Where are the electrons of Bk²⁺?

The berkelium ion Bk²⁺ has 95 electrons and a fixed nucleus, with H = Σᵢ(−½∇ᵢ² − 97/rᵢ) + W (continuum, nonrelativistic, atomic units), where W sums 1/rᵢⱼ over 4465 pairs. Let n count the electrons within R of the nucleus. Bound ⟨n⟩ in an exact ground state, of energy E, for R = 0.021, 0.07, 0.18, 0.5 and 2.5 bohr.

Bounds are rounded outwards (lower ones down, upper ones up). The gap and percentages come from the printed numbers.

The Hartree–Fock determinant [Rn] 5f⁹ ⁶H° gives E ≤ −29099. So for any number t, a lower bound L on H + tn gives, in the ground state, t⟨n⟩ ≥ L − E ≥ L + 29099. Smearing the 95 electrons to Gaussians of width s lowers their repulsion, and their difference from a screening charge (charges q shaped like exp(−r²/a²)) has a positive Coulomb energy. Dropping that square gives Onsager's inequality W ≥ Σᵢu(rᵢ) − D, with u(r) = maxₛ[Σq erf(r/√(a² + s²))/r − 1/(√(2π)s)] and D = ΣΣqq′/√(π(a² + a′²)). That leaves independent electrons, whose lowest levels we add up. At t = 0, (q, a) = (3.8, 0.022), (15.5, 0.081), (38.4, 0.25), (35.6, 0.81) gives D ≤ 11198.88 (the unrounded sum of self-energies near 262, 1183, 2353, 624 and cross terms near 792, 656, 188, 2556, 765, 1820). At a few radii, with one term for each Gaussian and the smeared electron's self-energy last, adding the terms as rounded:

r | best s | u(r) | screened charge 97 − ru
0.01 | 0.011 | 165 + 213 + 173 + 50 − 36 = 565 | 91.4
0.03 | 0.016 | 112 + 203 + 172 + 50 − 25 = 512 | 81.6
0.1 | 0.035 | 38.0 + 138.1 + 163.1 + 49.3 − 11.4 = 377.1 | 59.3
0.3 | 0.082 | 12.7 + 51.7 + 114.3 + 47.2 − 4.9 = 221.0 | 30.7
1 | 0.29 | 3.80 + 15.50 + 38.39 + 32.03 − 1.38 = 88.34 | 8.7
3 | 1.2 | 1.27 + 5.16 + 12.79 + 11.83 − 0.33 = 30.72 | 4.8

Lower bounds on the filled levels of −½∇² − 97/r + u are 1s² −4154.91, 2s² −734.71, 2p⁶ −714.17, 3s² −191.02, 3p⁶ −180.38, 3d¹⁰ −159.99, 4s² −50.80, 4p⁶ −45.69, 4d¹⁰ −36.02, 4f¹⁴ −22.53, 5s² −12.10, 5p⁶ −10.01, 5d¹⁰ −6.25, 6s² −2.64, 6p⁶ −2.08, 5f⁹ −1.80, so E ≥ −18360.56 − 11198.88 ≥ −29560. That gap, 461 or 1.6% of the upper bound's size, gets divided by t, so t can't be small, while a large t distorts the atom.

The term tn is a barrier of radius R for t > 0, which bounds the count from below, and a well for t < 0, which bounds it from above. The screening is refitted each time. The table has the best t tried from a round series, and, if that gives information, a smaller and a larger one.

R | t | L | count
0.021 | 1000 | −27609 | ≥ 1.4
0.021 | 2000 | −25868 | ≥ 1.6
0.021 | 5000 | −22250 | ≥ 1.3
0.021 | −1000 | −31743 | ≤ 2.7
0.021 | −2000 | −34213 | ≤ 2.6
0.021 | −5000 | −44295 | ≤ 3.1
0.07 | 200 | −27638 | ≥ 7.3
0.07 | 500 | −25137 | ≥ 7.9
0.07 | 1000 | −22272 | ≥ 6.8
0.07 | −150 | −31141 | ≤ 13.7
0.07 | −300 | −32860 | ≤ 12.6
0.07 | −700 | −38246 | ≤ 13.1
0.18 | 70 | −27674 | ≥ 20.3
0.18 | 150 | −25744 | ≥ 22.3
0.18 | 300 | −23085 | ≥ 20.0
0.18 | −70 | −31644 | ≤ 36.4
0.18 | −150 | −34347 | ≤ 35.0
0.18 | −300 | −40306 | ≤ 37.4
0.5 | 20 | −28374 | ≥ 36.2
0.5 | 50 | −26781 | ≥ 46.3
0.5 | 100 | −24789 | ≥ 43.1
0.5 | −20 | −30805 | ≤ 85.3
0.5 | −50 | −32868 | ≤ 75.4
0.5 | −100 | −37081 | ≤ 79.9
2.5 | 15 | −28325 | ≥ 51.6
2.5 | 30 | −27268 | ≥ 61.0
2.5 | 70 | −24903 | ≥ 59.9
2.5 | −700 | −96057 | ≤ 95.7 (no information)

For the barrier of height 2000 and radius 0.021, (q, a) = (3.5, 0.025), (15.7, 0.084), (38.1, 0.25), (36, 0.81) gives D ≤ 10970.85 and, per electron, the lower bounds 1s² −2779.34, 2p⁶ −653.92, 2s² −623.38, 3s² −167.20, 3p⁶ −165.53, 3d¹⁰ −162.84, 4s² −44.63, 4p⁶ −41.89, 4d¹⁰ −36.97, 4f¹⁴ −23.39, 5s² −10.46, 5p⁶ −9.05, 5d¹⁰ −6.50, 6s² −2.37, 5f⁹ −1.95, 6p⁶ −1.95, so H + tn ≥ −14896.91 − 10970.85 ≥ −25868. Hence ⟨n⟩ ≥ (−25868 + 29099)/2000 ≥ 1.6.

For the well of depth 2000 and radius 0.021, (q, a) = (4.8, 0.021), (15, 0.08), (38.5, 0.25), (35.3, 0.82) gives D ≤ 11574.41 and, per electron, the lower bounds 1s² −5739.54, 2p⁶ −845.50, 2s² −803.98, 3p⁶ −209.45, 3s² −204.81, 3d¹⁰ −155.56, 4s² −54.14, 4p⁶ −53.10, 4d¹⁰ −34.58, 4f¹⁴ −21.19, 5s² −12.89, 5p⁶ −11.80, 5d¹⁰ −5.80, 6s² −2.64, 6p⁶ −2.20, 5f⁹ −1.49, so H + tn ≥ −22637.77 − 11574.41 ≥ −34213. Hence ⟨n⟩ ≤ (−34213 + 29099)/(−2000) ≤ 2.6.

Taking the best rows, and that the count lies between 0 and 95:

R | subshells with ⟨r⟩ < R | determinant's count | certified count | enclosed charge 97 − ⟨n⟩
0.021 | 1s | 2.0 | 1.6 to 2.6 | 94.4 to 95.4
0.07 | 1s 2s 2p | 10.0 | 7.9 to 12.6 | 84.4 to 89.1
0.18 | 1s 2s 2p 3s 3p 3d | 27.8 | 22.3 to 35.0 | 62.0 to 74.7
0.5 | 1s 2s 2p 3s 3p 3d 4s 4p 4d 4f | 60.1 | 46.3 to 75.4 | 21.6 to 50.7
2.5 | 1s 2s 2p 3s 3p 3d 4s 4p 4d 4f 5s 5p 5d 5f 6s 6p | 94.0 | 61.0 to 95.0 | 2.0 to 36.0

The intervals span 50%, 47%, 46%, 48% and 36% of the determinant's counts. On average at most 34.0 electrons lie beyond 2.5 bohr.